Proving Temple's hypothesis for ¹A₁, ³B₂ and ¹B₂ in Li₂⁴⁺ beside two charges −1 (square, R = 0.8 bohr)

Two electrons move in the continuum around fixed point charges: Li(1), Li(2), X(1) and X(2) go round a square of side R, where R = 0.8. In atomic units Ĥ = h₁ + h₂ + 1/r₁₂, with h = −∇²/2 − 3/r_Li(1) − 3/r_Li(2) + 1/r_X(1) + 1/r_X(2). Energies omit the Coulomb energy among the centres, −2·3/0.8 + 1/0.8 + 9/0.8 − 2·3/1.1314 ≈ −0.303. The point group is C2v, with Li(1) at (0, 0.40, 0.20), Li(2) at (0, −0.40, 0.20), X(1) at (0, −0.40, −0.60) and X(2) at (0, 0.40, −0.60). In each of the sectors ¹A₁ (totally symmetric), ³B₂ (transforming like y) and ¹B₂, the levels are E₀ ≤ E₁ ≤ …, with each multiplet counted once. How much repulsion must a bound on E₁ keep for Temple's inequality to bound E₀?

Bounds are rounded outwards (lower ones and ρ down, upper ones up). Gaps and widths come from the printed numbers, and the gaps are rounded up.

For a normalized ψ of K symmetrized correlated Gaussians, λ = ⟨Ĥ⟩ is an upper bound and r = (Ĥ − λ)ψ is the residual. If λ < ρ ≤ E₁, then (Ĥ − E₀)(Ĥ − ρ) ≥ 0, which gives Temple's E₀ ≥ λ − ‖r‖²/(ρ − λ). Even with half its kinetic energy, h is certified to stay above −12.1. So with T the electrons' kinetic energy and any s > 0, Ĥ + c ≥ (T + s)/2 for c = 24.2 + s/2. Dividing the product by Ĥ + c discounts the residual's short wavelengths, and gives the weighted bound E₀ ≥ λ − μ(ρ + c)/(ρ − λ) for a certified μ ≥ 2⟨r|(T + s)⁻¹|r⟩. Both norms are rounded up far enough to cover the rounding of λ.

The states of h below −0.376 are counted by the eigenvalues above 1 of its Birman–Schwinger kernel. Expanding that in 2024 Sturmians, with a bound on the rest, shows that eigenvalue number 32 is at most 0.983, so there are only 31: 13×a₁ + 8×b₂ + 7×b₁ + 3×a₂. Gaussian orbitals |i⟩ approximate those, and 3×a₁ + b₁ + a₂ + 2×b₂ more, marked °, allow for correlation. Bounds on their residuals prove h ≥ Σ eᵢ|i⟩⟨i| − 0.376(1 − P), where P projects on all 38. These are the main ones used below, with their radius about the centre of |charge|, their mean inverse distance from each kind of centre (which shows where they sit) and their e:

orbital | √⟨r²⟩ | ⟨1/r_Li(1)⟩ | ⟨1/r_X(1)⟩ | e
1a₁ | 0.630 | 2.30 | 1.03 | −7.025
1b₂ | 0.820 | 2.13 | 0.96 | −4.247
2a₁ | 1.64 | 0.89 | 0.60 | −2.132
3a₁ | 1.8 | 0.74 | 0.70 | −1.567
2b₂ | 2.4 | 0.63 | 0.45 | −1.300
5a₁ | 3.5 | 0.43 | 0.33 | −0.952
3b₂ | 2.8 | 0.45 | 0.45 | −0.888
4b₂ | 4.8 | 0.32 | 0.25 | −0.652
8b₂ | 8.0 | 0.19 | 0.16 | −0.395
14a₁° | 2.2 | 1.40 | 0.79 | −0.032
10b₂° | 1.9 | 2.30 | 0.84 | 0.687

Without repulsion a configuration has its bare energy, the sum of its e. A state with an electron outside P is only known to lie above −7.025 − 0.376 = −7.401, a ceiling on every bound from these orbitals. Bazley's projection restores part of the repulsion: by Cauchy–Schwarz, 1/r₁₂ is at least the operator that is (Q r₁₂ Q)⁻¹ on a set Q of configurations and 0 elsewhere, so that replacement lowers every level. A bound is set either by an eigenvalue of the matrix inside Q or by something left outside. Q starts from the lowest two configurations. Each later step adds the lowest one outside if that holds the bound down, and otherwise the one that gains most at that step. The first few give a certificate: with their bare energies D on a diagonal and a rounded matrix M ≥ Q r₁₂ Q, completing squares in D + M⁻¹ − x leaves as many negative ones as there are eigenvalues below x. That is done with the exact M⁻¹ and shown rounded, without terms under 0.0005, and rounding M and x can leave it a little below the table's row for the same configurations. The conclusions use each table's last row, and not these short certificates. Each table also shows how far below λ the two bounds on E₀ fall with that ρ, rounded up.

¹A₁ has 16·17/2 (a₁⊗a₁) + 10·11/2 (b₂⊗b₂) + 8·9/2 (b₁⊗b₁) + 4·5/2 (a₂⊗a₂) = 237 configurations. With K = 256 (45 s), λ = −12.3463405, ‖r‖² = 0.390, s = 5, c = 26.7 and μ = 4.37×10⁻⁶.

added to Q | its bare energy | ρ set by | ρ | ρ − λ | Temple gap | weighted gap
nothing |  | 1a₁ 2a₁ | −9.157 | 3.1893405 | 0.123 | 0.0000241
(1a₁)² | −7.025 − 7.025 = −14.050 | 1a₁ 2a₁ | −9.157 | 3.1893405 | 0.123 | 0.0000241
1a₁ 2a₁ | −7.025 − 2.132 = −9.157 | 1a₁ 3a₁ | −8.592 | 3.7543405 | 0.104 | 0.0000211
1a₁ 3a₁ | −7.025 − 1.567 = −8.592 | (1b₂)² | −8.494 | 3.8523405 | 0.102 | 0.0000207
(1b₂)² | −4.247 − 4.247 = −8.494 | Q's matrix | −8.450 | 3.8963405 | 0.101 | 0.0000205
1a₁ 5a₁ | −7.025 − 0.952 = −7.977 | Q's matrix | −8.433 | 3.9133405 | 0.0997 | 0.0000204
1a₁ 14a₁° | −7.025 − 0.032 = −7.057 | Q's matrix | −8.412 | 3.9343405 | 0.0992 | 0.0000204
all 237 |  | Q's matrix | −8.366 | 3.9803405 | 0.0980 | 0.0000202

Dropping the repulsion already gives ρ > λ. For the first three, with x = −8.451:

rows of M | rows of M⁻¹, to four decimals | diagonal of D + M⁻¹ − x
0.745  −0.123  0.116 | 1.3721  0.1068  −0.0785 | −4.2269
−0.123  1.436  −0.196 | 0.1068  0.7154  0.0726 | 0.0094
0.116  −0.196  1.762 | −0.0785  0.0726  0.5808 | 0.4398

The quadratic form is about −4.227(v₁ − 0.025v₂ + 0.019v₃)² + 0.441(v₃ + 0.160v₂)² + 0.0008v₂². Outside Q nothing is below (1b₂)² at −8.494, so E₁ ≥ −8.494.

³B₂ has 16·10 (a₁⊗b₂) + 8·4 (b₁⊗a₂) = 192 configurations. With K = 256 (46 s), λ = −10.1799892, ‖r‖² = 0.384, s = 5, c = 26.7 and μ = 7.34×10⁻⁶.

added to Q | its bare energy | ρ set by | ρ | ρ − λ | Temple gap | weighted gap
nothing |  | 1a₁ 2b₂ | −8.325 | 1.8549892 | 0.208 | 0.0000728
1a₁ 1b₂ | −7.025 − 4.247 = −11.272 | 1a₁ 2b₂ | −8.325 | 1.8549892 | 0.208 | 0.0000728
1a₁ 2b₂ | −7.025 − 1.300 = −8.325 | 1a₁ 3b₂ | −7.913 | 2.2669892 | 0.170 | 0.0000609
1a₁ 3b₂ | −7.025 − 0.888 = −7.913 | Q's matrix | −7.876 | 2.3039892 | 0.167 | 0.0000600
1a₁ 10b₂° | −7.025 + 0.687 = −6.338 | Q's matrix | −7.867 | 2.3129892 | 0.167 | 0.0000598
1a₁ 4b₂ | −7.025 − 0.652 = −7.677 | Q's matrix | −7.857 | 2.3229892 | 0.166 | 0.0000596
1a₁ 8b₂ | −7.025 − 0.395 = −7.420 | Q's matrix | −7.851 | 2.3289892 | 0.165 | 0.0000595
all 192 |  | Q's matrix | −7.842 | 2.3379892 | 0.165 | 0.0000593

Dropping the repulsion already gives ρ > λ. For the first three, with x = −7.877:

rows of M | rows of M⁻¹, to four decimals | diagonal of D + M⁻¹ − x
1.067  −0.155  0.026 | 0.9468  0.0648  −0.0070 | −2.4482
−0.155  2.256  −0.090 | 0.0648  0.4483  0.0145 | 0.0003
0.026  −0.090  2.670 | −0.0070  0.0145  0.3751 | 0.3391

The quadratic form is about −2.448(v₁ − 0.026v₂ + 0.003v₃)² + 0.339(v₃ + 0.042v₂)² + 0.0014v₂². Outside Q nothing is below 1a₁ 4b₂ at −7.677, so E₁ ≥ −7.877, against the table's −7.876.

¹B₂ has 16·10 (a₁⊗b₂) + 8·4 (b₁⊗a₂) = 192 configurations. With K = 256 (44 s), λ = −9.414883, ‖r‖² = 0.424, s = 5, c = 26.7 and μ = 1.13×10⁻⁵.

added to Q | its bare energy | ρ set by | ρ | ρ − λ | Temple gap | weighted gap
nothing |  | 1a₁ 2b₂ | −8.325 | 1.089883 | 0.390 | 0.000191
1a₁ 1b₂ | −7.025 − 4.247 = −11.272 | 1a₁ 2b₂ | −8.325 | 1.089883 | 0.390 | 0.000191
1a₁ 2b₂ | −7.025 − 1.300 = −8.325 | 1a₁ 3b₂ | −7.913 | 1.501883 | 0.283 | 0.000142
1a₁ 3b₂ | −7.025 − 0.888 = −7.913 | Q's matrix | −7.861 | 1.553883 | 0.273 | 0.000137
1a₁ 10b₂° | −7.025 + 0.687 = −6.338 | Q's matrix | −7.846 | 1.568883 | 0.271 | 0.000136
1a₁ 4b₂ | −7.025 − 0.652 = −7.677 | Q's matrix | −7.834 | 1.580883 | 0.269 | 0.000135
1a₁ 8b₂ | −7.025 − 0.395 = −7.420 | Q's matrix | −7.827 | 1.587883 | 0.268 | 0.000135
all 192 |  | Q's matrix | −7.808 | 1.606883 | 0.264 | 0.000133

Dropping the repulsion already gives ρ > λ. For the first three, with x = −7.862:

rows of M | rows of M⁻¹, to four decimals | diagonal of D + M⁻¹ − x
0.693  −0.194  0.030 | 1.4791  0.1272  −0.0123 | −1.9309
−0.194  2.247  −0.090 | 0.1272  0.4566  0.0140 | −0.0064
0.030  −0.090  2.668 | −0.0123  0.0140  0.3754 | 0.3244

The quadratic form is about −1.931(v₁ − 0.066v₂ + 0.006v₃)² + 0.325(v₃ + 0.041v₂)² + 0.0014v₂². Outside Q nothing is below 1a₁ 4b₂ at −7.677, so E₁ ≥ −7.862, against the table's −7.861.

Below, E₀ is enclosed by λ and the smallest gap. Separate Ritz calculations bound E₁ from above. The width of E₀'s enclosure is given relative to the ionization energy (the ion's ground energy, from a separate trial function, less this level's upper bound: −7.005 + 12.346 = 5.341 for ¹A₁, −7.005 + 10.179 = 3.174 for ³B₂, −7.005 + 9.414 = 2.409 for ¹B₂).

sector | leading configurations of E₀ → E₁ (uncertified) | E₀ | width | E₁ | E₁ − E₀
¹A₁ | (1a₁)² (98%) → 1a₁ 2a₁ (89%) | [−12.3463607, −12.3463405] | 0.00038% | [−8.366, −8.311] | [3.980, 4.036]
³B₂ | 1a₁ 1b₂ (over 99%) → 1a₁ 2b₂ (92%) | [−10.1800485, −10.1799892] | 0.0019% | [−7.842, −7.807] | [2.337, 2.374]
¹B₂ | 1a₁ 1b₂ (95%) → 1a₁ 2b₂ (84%) | [−9.415016, −9.414883] | 0.0055% | [−7.808, −7.753] | [1.606, 1.663]

The second Ritz value of ψ's Gaussians, −8.196 in ¹A₁, −7.718 in ³B₂ and −7.710 in ¹B₂, is above E₁ and would be a false ρ. The lowest triplet is ³B₂, as the same methods give ³A₁ ≥ −8.442, ³B₁ ≥ −8.391 and ³A₂ ≥ −7.585.